Raising a 2-RDM bound without knowing the answer: 7 electrons in 7 orbitals of H₃C···Cl···CN with Cl 2.19 Å from C2 and 2.19 Å from C6

The reacting complex H₃C···Cl···CN, with Cl 2.19 Å from C2 and 2.19 Å from C6, in a straight line. Its heavy atoms lie along y. Bond lengths in Å: C6–N 1.14. We keep 7 electrons in 7 atom-centred combinations of ROHF/6-31G orbitals of the doublet, and freeze the other 32. They are 1 = py(Cl), 2 = sp(C2), 3 = sp(C6), 4 = px(C6), 5 = px(N), 6 = pz(C6), 7 = pz(N).

H = Σ h_pq E_pq + ½ Σ (pq|rs)(E_pq E_rs − δ_qr E_ps), where E_pq = a_p†a_q + b_p†b_q, and a and b annihilate up and down electrons. Our bounds are for this finite model, defined by these rounded integrals, with h_pq = h_qp, (pq|rs) = (qp|rs) = (rs|pq) and all others zero. All energies are in millihartree.
h11 = −1944, h22 = −1293, h33 = −2785, h44 = −2604, h55 = −2505, h66 = −2604, h77 = −2505, h12 = 156, h13 = −126, h23 = −7, h45 = −167, h67 = −167
(11|11) = 569, (11|22) = 304, (11|33) = 296, (11|44) = 242, (11|55) = 159, (11|66) = 242, (11|77) = 159, (22|22) = 643, (22|33) = 146, (22|44) = 131, (22|55) = 102, (22|66) = 131, (22|77) = 102, (33|33) = 664, (33|44) = 574, (33|55) = 340, (33|66) = 574, (33|77) = 340, (44|44) = 637, (44|55) = 374, (44|66) = 570, (44|77) = 364, (55|55) = 754, (55|66) = 364, (55|77) = 676, (66|66) = 637, (66|77) = 374, (77|77) = 754
(12|12) = 6, (13|13) = 4, (14|14) = 1, (16|16) = 1, (23|23) = 1, (34|34) = 74, (35|35) = 5, (36|36) = 74, (37|37) = 5, (45|45) = 6, (46|46) = 33, (47|47) = 1, (56|56) = 1, (57|57) = 39, (67|67) = 6
(11|12) = 5, (11|13) = −3, (11|23) = 3, (11|45) = −5, (11|67) = −5, (22|12) = 11, (22|13) = −1, (22|23) = −13, (22|45) = −2, (22|67) = −2, (33|13) = 1, (33|23) = −10, (33|45) = −15, (33|67) = −15, (44|13) = −4, (44|23) = −7, (44|45) = −7, (44|67) = −7, (55|12) = −1, (55|13) = −7, (55|23) = 5, (55|45) = −13, (55|67) = −12, (66|13) = −4, (66|23) = −7, (66|45) = −7, (66|67) = −7, (77|12) = −1, (77|13) = −7, (77|23) = 5, (77|45) = −12, (77|67) = −13
(14|34) = 1, (16|36) = 1, (24|34) = −2, (26|36) = −2, (34|35) = −8, (36|37) = −8, (45|67) = 4, (46|57) = 5, (47|56) = 1, (47|57) = −1, (56|57) = −1

We want a good lower bound on the energy E of the lowest doublet, and will compare with a trial state only at the end. The variational 2-RDM (two-electron reduced density matrix) lower bound, or bootstrap, is a semidefinite program. Its unknowns are the one- and two-body moments (expectation values), and it minimizes ⟨H⟩ under conditions that the true state meets. The moments that it finds, the minimizer, need not be those of any state. They can be taken real, and averaged over spin rotations and the changes of orbitals' signs that leave H unchanged. For an open shell, averaging over rotations makes the program smaller but the bound weaker. We start with the sum rules ⟨N⟩ = 7, ⟨E_pq N⟩ = 7⟨E_pq⟩ and ⟨S²⟩ = ¾, and with ⟨O†O⟩ ≥ 0 for every O that removes two electrons (the P condition), adds two (Q) or moves one (G). At each step we try further conditions, going on to larger ones, up to a limit, if none gains much. We shortlist them by their results, and from that list keep the cheapest that gains at least half as much as the best.

For orbital 1, say, α1 = a1†a1, β1 = b1†b1, α1′ = 1 − α1, n1 = E11, q1 = n1 − 1, S1 is its spin, and s1 projects on single occupation. Numbers are computed in floating point unless they are called proved. Proved bounds are rounded outwards. Unproved energies and gains can be off by 1 in their last digit, as we round them so that they add up. Working uses the printed numbers, an expectation value given without working uses the unrounded moments, and a 0 may be a small number rounded.

Step 1. P, Q and G give −10721.405. We show a few of the moments, rounded, in units of 10⁻⁴.
moment | meaning | minimizer
q2 | excess electrons in sp(C2) | −2345
q1 | excess electrons in py(Cl) | 1731
q3 | excess electrons in sp(C6) | 1207
q4q5 | excess electrons in px(C6) times excess electrons in px(N) | −3453
q6q7 | excess electrons in pz(C6) times excess electrons in pz(N) | −3453
q1q2 | excess electrons in py(Cl) times excess electrons in sp(C2) | −2642
S4·S5 | spin correlation of px(C6) and px(N) | −4681
S6·S7 | spin correlation of pz(C6) and pz(N) | −4681
S1·S2 | spin correlation of py(Cl) and sp(C2) | −3578
E45E76 | electrons from px(N) to px(C6) and from pz(C6) to pz(N) | 10513
E54 | an electron from px(C6) to px(N) | 8914
E76 | an electron from pz(C6) to pz(N) | 8914

Erdahl's T1 condition is ⟨O†O + OO†⟩ ≥ 0 for any sum O of products of three annihilators. The three-body terms cancel. T2 is like T1, but for products of a creator followed by two annihilators. The negative eigenvalues of the whole T1 matrix, over spin orbitals, add up to −5633 in those units, with most weight on products of the orbitals 123 (13%), 345 (6%), 367 (6%) and 347 (4%). Those of T2 add up to −16874, led by 1†13 (3%), 1†12 (2%), 4†45 (2%) and 6†67 (2%).

To find the numbered tests, we scan thousands of simple inequalities at the minimizer, and pick a few that it breaks, favouring short ones with a large estimated gain.

(1) X = α1 + α2 + α3 − 1 takes integer values, so X(X − 1) ≥ 0.
⟨½X(X − 1)⟩ = ⟨1 − α1 − α2 − α3 + α1α2 + α1α3 + α2α3⟩ = 10000 − 5866 − 3827 − 5604 + 493 + 2209 + 2453 = −142, which is impossible.

(2) X = q1 + q2 + q3, the electrons in py(Cl), sp(C2) and sp(C6) less 3, takes integer values, so X² ≥ X.
⟨X⟩ = ⟨q1 + q2 + q3⟩ = 1731 + (−2345) + 1207 = 593
⟨X²⟩ = ⟨3 − s1 − s2 − s3 + 2 q1q2 + 2 q1q3 + 2 q2q3⟩ = 30000 − 6327 − 6859 − 8005 + 2(−2642) + 2(−1102) + 2(−511) = 299
⟨½X(X − 1)⟩ = ½(299) − ½(593) = −147, which is impossible.

Braces limit O to some orbitals. Three sets in braces give the orbitals for each of O's three factors. Doublet or quartet limits O to that spin. We can ask that a few orbitals have a positive reduced density matrix, with only the electron numbers and spins that the other orbitals can complete. Its higher moments are new unknowns, shared with any other condition on those orbitals.
A condition's cost is its number of Lagrange multipliers: one for an equation or inequality, and r(r + 1)/2 for each spin block with r rows, which makes 3724 for P, Q and G. Its least eigenvalue is that of its matrix at the current minimizer, in the moments' units, with a row for each distinct product of operators. Its gain is the rise in the bound when we add it and solve again. A density matrix has a row for each allowed state. Higher moments are chosen to make the least eigenvalue as large as possible, even where kept conditions share them.
To search for good orbitals for a type of condition, we estimate the gains of many choices, solve with up to three of the most promising, and list the best. Other candidates may just take the orbitals of a numbered test. In all we solve with 14 conditions, and list 6.
condition | cost | least eigenvalue | gain
(1) for every choice of orbitals | 35 | – | 2.015
density matrix of {1,2,3} | 105 | −12 | 4.154
T2 on {6,7}†{3}{4,5,6,7} | 172 | −133 | 1.210
T2 on {1,2,3} | 423 | −169 | 2.751
quartet T1 | 630 | −158 | 3.095
T1 on {2,3}{1,4,6}{3,5,7} | 681 | −185 | 7.596
We keep the density matrix of {1,2,3}, and the bound rises to −10717.251.

Step 2. The unit is now 10⁻³. From here on we mostly pick moments that have changed a lot, or that a test below depends on.
moment | meaning | last minimizer | minimizer
q3 | excess electrons in sp(C6) | 121 | 74
q3q6 | excess electrons in sp(C6) times excess electrons in pz(C6) | −35 | −23
S2·S5 | spin correlation of sp(C2) and px(N) | −5 | −18
S4·S5 | spin correlation of px(C6) and px(N) | −468 | −477
E54 | an electron from px(C6) to px(N) | 891 | 903

The negative eigenvalues of T1 add up to −442, led by 345 (7%), 367 (7%), 347 (4%) and 356 (4%). Those of T2 add up to −1782, led by 4†45 (2%), 6†67 (2%), 5†45 (2%) and 7†67 (2%).

(3) W = 5 S4·S5 − 3 S3·S4 vanishes unless px(C6) has an unpaired electron. If only orbital 5 has one too, W ≥ −15/4, and if only 3 has, W ≥ −¾. If both have, W is ½ in the quartet and −4 or 3 in the doublets. So W ≥ −4 s4.
⟨4 s4 + 5 S4·S5 − 3 S3·S4⟩ = 4(647) + 5(−477) − 3(91) = −70, which is impossible.

(4) This tests the amplitude for moving two electrons from sp(C6) and pz(C6) to py(Cl) and pz(N) with the T2 operators u = a3†a6a7, v = b3†b6a7 and w = b1†a6b6, writing (u,v) for ⟨u†v + vu†⟩.
(u,u) = ⟨α3′α6α7 + α3α6′α7′⟩ = ⟨α3 − α3α6 − α3α7 + α6α7⟩ = 537 − 277 − 255 + 2 = 7
(v,v) = ⟨β3′β6α7 + β3β6′α7′⟩ = ⟨β3 − β3β6 − β3α7 + β6α7⟩ = 537 − 277 − 319 + 320 = 261
(w,w) = ⟨β1′α6β6 + β1α6′β6′⟩ = ⟨β1 − β1α6 − β1β6 + α6β6⟩ = 591 − 287 − 266 + 145 = 183
(u,v) = ⟨a3†b6†b3a6⟩ = −61
(u,w) = ⟨a7†b1†b6a3⟩ = −9
(v,w) = ⟨a7†b1†b3a6⟩ = 107
For O = 7u + 2v − w, (O,O) = 49(7) + 4(261) + 183 + 28(−61) − 14(−9) − 4(107) = −440, which is impossible.

(5) This tests the spins and occupations of sp(C6), px(C6) and px(N) with the T1 operators u = b3a4a5 and v = a3a4b5.
(u,u) = ⟨β3α4α5 + β3′α4′α5′⟩ = ⟨1 − β3 − α4 − α5 + β3α4 + β3α5 + α4α5⟩ = 1000 − 537 − 468 − 529 + 216 + 319 + 2 = 3
(v,v) = ⟨α3α4β5 + α3′α4′β5′⟩ = ⟨1 − α3 − α4 − β5 + α3α4 + α3β5 + α4β5⟩ = 1000 − 537 − 468 − 529 + 277 + 319 + 320 = 382
(u,v) = ⟨−a3†b5†b3a5⟩ = −64
For O = 6u + v, (O,O) = 36(3) + 382 + 12(−64) = −278, which is impossible.

The Brillouin conditions are ⟨[H, E_pq]⟩ = 0, which holds in any eigenstate.
We solve with 19 conditions, and list 12.
condition | cost | least eigenvalue | gain
(4) alone | 1 | – | 0.361
(3) alone | 1 | – | 0.583
T1 on {3}{4}{5} | 4 | −13 | 1.111
Brillouin conditions | 21 | – | 0.000
T2 on {1,3}†{6}{6,7} | 24 | −11 | 0.490
T1 on {3,4,5} | 37 | −13 | 1.280
T2 on {1,2} | 39 | 29 | 0.000
density matrix of {3,4,5} | 105 | −1.4 | 2.180
T1 on {1,3,4,5} | 220 | −14 | 1.781
quartet T1 | 630 | −4.0 | 0.941
T1 on {2,3}{1,4,6}{3,5,7} | 681 | −15 | 5.919
T2 on {1,2,3}†{6,7}{4,5,6,7} | 786 | −12 | 2.328
We keep T1 on {2,3}{1,4,6}{3,5,7}, and the bound rises to −10711.332.

Step 3.
moment | meaning | last minimizer | minimizer
S3·S4 | spin correlation of sp(C6) and px(C6) | 91 | 75
S3·S6 | spin correlation of sp(C6) and pz(C6) | 91 | 75
S4·S7 | spin correlation of px(C6) and pz(N) | −42 | −55
E31 | an electron from py(Cl) to sp(C6) | 504 | 527
E54 | an electron from px(C6) to px(N) | 903 | 904

The negative eigenvalues of T1 add up to −342, led by 145 (4%), 167 (4%), 147 (3%) and 156 (3%). Those of T2 add up to −1430, led by 5†45 (2%), 7†67 (2%), 4†45 (2%) and 6†67 (2%).

(6) X = α3 + α4 + α5 + α6 + α7 − 2 takes integer values, so X(X − 1) ≥ 0.
⟨½X(X − 1)⟩ = ⟨3 − 2 α3 − 2 α4 − 2 α5 − 2 α6 − 2 α7 + α3α4 + α3α5 + α3α6 + α3α7 + α4α5 + α4α6 + α4α7 + α5α6 + α5α7 + α6α7⟩ = 3000 − 2(536) − 2(469) − 2(530) − 2(469) − 2(530) + 272 + 258 + 272 + 258 + 5 + 209 + 257 + 257 + 270 + 5 = −5, which is impossible.

T2′ extends T2 by letting each of its two squares add its own single annihilators, on any of the same orbitals, to O.
We solve with 26 conditions, and list 12. From a long list like this one we also drop some at random, but never the best of all.
condition | cost | least eigenvalue | gain
(6) alone | 1 | – | 1.127
T1 on {6,7}{6,7}{1,2,3,6} | 111 | −8.5 | 0.511
density matrices of {2,6,7}, {3,4,5} and {3,6,7} | 315 | −0.48 | 1.284
T2 on {3,6,7} | 423 | −5.0 | 0.073
T2 on {1,2,3}†{6,7}{4,5,6,7} | 786 | −9.2 | 0.800
T1 on {1,2,3,4,5} | 875 | −9.3 | 1.300
density matrix of {3,4,5,7} | 943 | −0.13 | 1.968
T2′ on {4,5,6,7}†{1,2,3}{1,2,3} | 1353 | −9.0 | 1.339
density matrices of {3,4,5,6} and {3,4,5,7} | 1886 | −0.13 | 2.205
T1 on {1,3,4,5,6,7} | 2695 | −6.6 | 1.676
T2′ on {3,4,5,7} | 2928 | −6.3 | 0.863
all of T1 | 6958 | −15 | 4.078
We keep the density matrices of {3,4,5,6} and {3,4,5,7}, and the bound rises to −10709.127.

Step 4. The unit is now 10⁻⁴.
moment | meaning | last minimizer | minimizer
s5 | px(N) singly occupied | 6494 | 6351
s7 | pz(N) singly occupied | 6494 | 6446
S1·S4 | spin correlation of py(Cl) and px(C6) | −279 | −58
S2·S4 | spin correlation of sp(C2) and px(C6) | 177 | −55
E76 | an electron from pz(C6) to pz(N) | 9044 | 9083

The negative eigenvalues of T1 add up to −4071, led by 234 (4%), 235 (4%), 156 (4%) and 134 (3%).

(7) This tests the spins and occupations of sp(C6), pz(C6) and pz(N) with the T2 operators u = b7†a3a7, v = b6†a3a6, w = b5†a3a5 and x = b4†a3a4.
(u,u) = ⟨α3α7β7′ + α3′α7′β7⟩ = ⟨β7 + α3α7 − α3β7 − α7β7⟩ = 2607
(v,v) = ⟨α3α6β6′ + α3′α6′β6⟩ = ⟨β6 + α3α6 − α3β6 − α6β6⟩ = 3741
(w,w) = ⟨α3α5β5′ + α3′α5′β5⟩ = ⟨β5 + α3α5 − α3β5 − α5β5⟩ = 2637
(x,x) = ⟨α3α4β4′ + α3′α4′β4⟩ = ⟨β4 + α3α4 − α3β4 − α4β4⟩ = 3625
(u,v) = ⟨−a6†b7†b6a7⟩ = −3137
(u,w) = ⟨−a5†b7†b5a7⟩ = 298
(u,x) = ⟨−a4†b7†b4a7⟩ = −344
(v,w) = ⟨−a5†b6†b5a6⟩ = −348
(v,x) = ⟨−a4†b6†b4a6⟩ = 300
(w,x) = ⟨−a4†b5†b4a5⟩ = −3043
For O = 13u + 11v + 8w + 7x, (O,O) = 169(2607) + 121(3741) + 64(2637) + 49(3625) + 286(−3137) + 208(298) + 182(−344) + 176(−348) + 154(300) + 112(−3043) = −14033, which is impossible.

We solve with 7 conditions, and list 6.
condition | cost | least eigenvalue | gain
(7) alone | 1 | – | 0.408
Brillouin conditions | 21 | – | 0.003
density matrices of all pairs | 315 | −4.6 | 0.032
density matrices of {1,2,4}, {3,6,7}, {4,6,7} and {5,6,7} | 420 | −6.3 | 1.415
density matrix of {3,5,6,7} | 943 | −1.6 | 4.024
all of T1 | 6958 | −171 | 3.099
We keep the density matrix of {3,5,6,7}, and the bound rises to −10705.103.

Step 5.
moment | meaning | last minimizer | minimizer
S1·S6 | spin correlation of py(Cl) and pz(C6) | −373 | −157
S2·S6 | spin correlation of sp(C2) and pz(C6) | 162 | −166
S2·S7 | spin correlation of sp(C2) and pz(N) | −118 | 148
E54 | an electron from px(C6) to px(N) | 9053 | 9123
E76 | an electron from pz(C6) to pz(N) | 9083 | 9126

The negative eigenvalues of T1 add up to −3572, led by 236 (6%), 234 (6%), 237 (4%) and 235 (4%). Those of T2 add up to −17287, led by 1†23 (2%), 2†13 (2%), 2†12 (2%) and 6†67 (1%).

condition | cost | least eigenvalue | gain
density matrices of {1,2,4}, {1,2,5}, {1,2,6} and {1,2,7} | 420 | −0.12 | 0.040
all of T1 | 6958 | −157 | 1.441
T2 on {1,2,3,4,5,6,7}†{1,2,3}{1,3,4,6} | 11886 | −161 | 1.217
T2 on {1,2,3,4,5,6,7}†{1,2,3}{1,2,3,4,6} | 12894 | −163 | 1.566
T2′ on {1,2,3,4,5,6} | 30201 | −346 | 2.536
We keep all of T1, and the bound rises to −10703.662.

Step 6.
moment | meaning | last minimizer | minimizer
S2·S4 | spin correlation of sp(C2) and px(C6) | −184 | 283
S2·S5 | spin correlation of sp(C2) and px(N) | 146 | −284
S2·S6 | spin correlation of sp(C2) and pz(C6) | −166 | 273
E21 | an electron from py(Cl) to sp(C2) | −7237 | −7321
E54 | an electron from px(C6) to px(N) | 9123 | 9139

The whole T1 matrix has hardly any negative part. The negative eigenvalues of T2 add up to −573, led by 3†12 (9%), 2†12 (8%), 3†13 (6%) and 2†23 (5%).

We solve with 7 conditions, and list 6.
condition | cost | least eigenvalue | gain
Brillouin conditions | 21 | – | 0.004
density matrices of all pairs | 315 | 0.06 | 0.000
density matrices of {1,2,4}, {1,2,5}, {1,2,6} and {1,2,7} | 420 | 0.02 | 0.000
quartet T1 | 630 | 0 | 0.000
density matrix of {1,2,3,4} | 943 | −0.44 | 0.341
T2′ on {1,2,3,4,5,6} | 30201 | −58 | 1.320
We keep T2′ on {1,2,3,4,5,6}, and the bound rises to −10702.342.

We stop here, as the conditions' gains have become small next to their total so far.

How much is still missing? The bound has risen by 19.063, while the sum of T2's negative eigenvalues, in units of 10⁻⁴, has gone from −16874 to −235. But that sum can't see what T2 itself misses, so a small one doesn't mean a small gap. To know, we need an upper bound.
A configuration lists the number of electrons in each orbital. The upper bound comes from a trial state, here the lowest doublet eigenvector, at −10700.463. Its main configurations, with their weights rounded down, are 1111111 23.7%, 2011111 10.3%, 1110211 6.9%, 1111102 6.9%, 1111120 4.7%, 1112011 4.7%. So the gap was 20.942 and is now 1.879, with 91% of it closed.

These six additions cost 40774. Leaving out each addition in turn would lose 0.010, 0.000, 0.877, 1.997, 0.225 and 1.320. So T1 on {2,3}{1,4,6}{3,5,7} could now be dropped. For comparison, P, Q and G would leave 6.968 with all of T1 at a cost of 6958, or 1.548 with all of T2′ at a cost of 74781.

For the member of the multiplet with Sz = S, which S₊ annihilates, instead of the average over rotations, P, Q and G alone would cost 10675 and leave an energy gap of 10.489.

For the conditions that we kept, the Lagrange multipliers write H as a constant plus terms with nonnegative expectation values (a sum-of-squares certificate, too long to print). Rounding them and the trial state, checking in exact arithmetic and rounding the result outwards proves −10702.343 ≤ E ≤ −10700.463.
Evaluating the certificate in the trial state shows where the remaining gap is, rounded so as to add up: 0.033 in P, 0.020 in Q, 0.244 in G, 0.090 in the density matrix of {1,2,3}, 0.126 in the density matrices of {3,4,5,6} and {3,4,5,7}, 0.331 in the density matrix of {3,5,6,7}, 0.214 in all of T1 and 0.821 in T2′ on {1,2,3,4,5,6}. The other condition has under 0.001.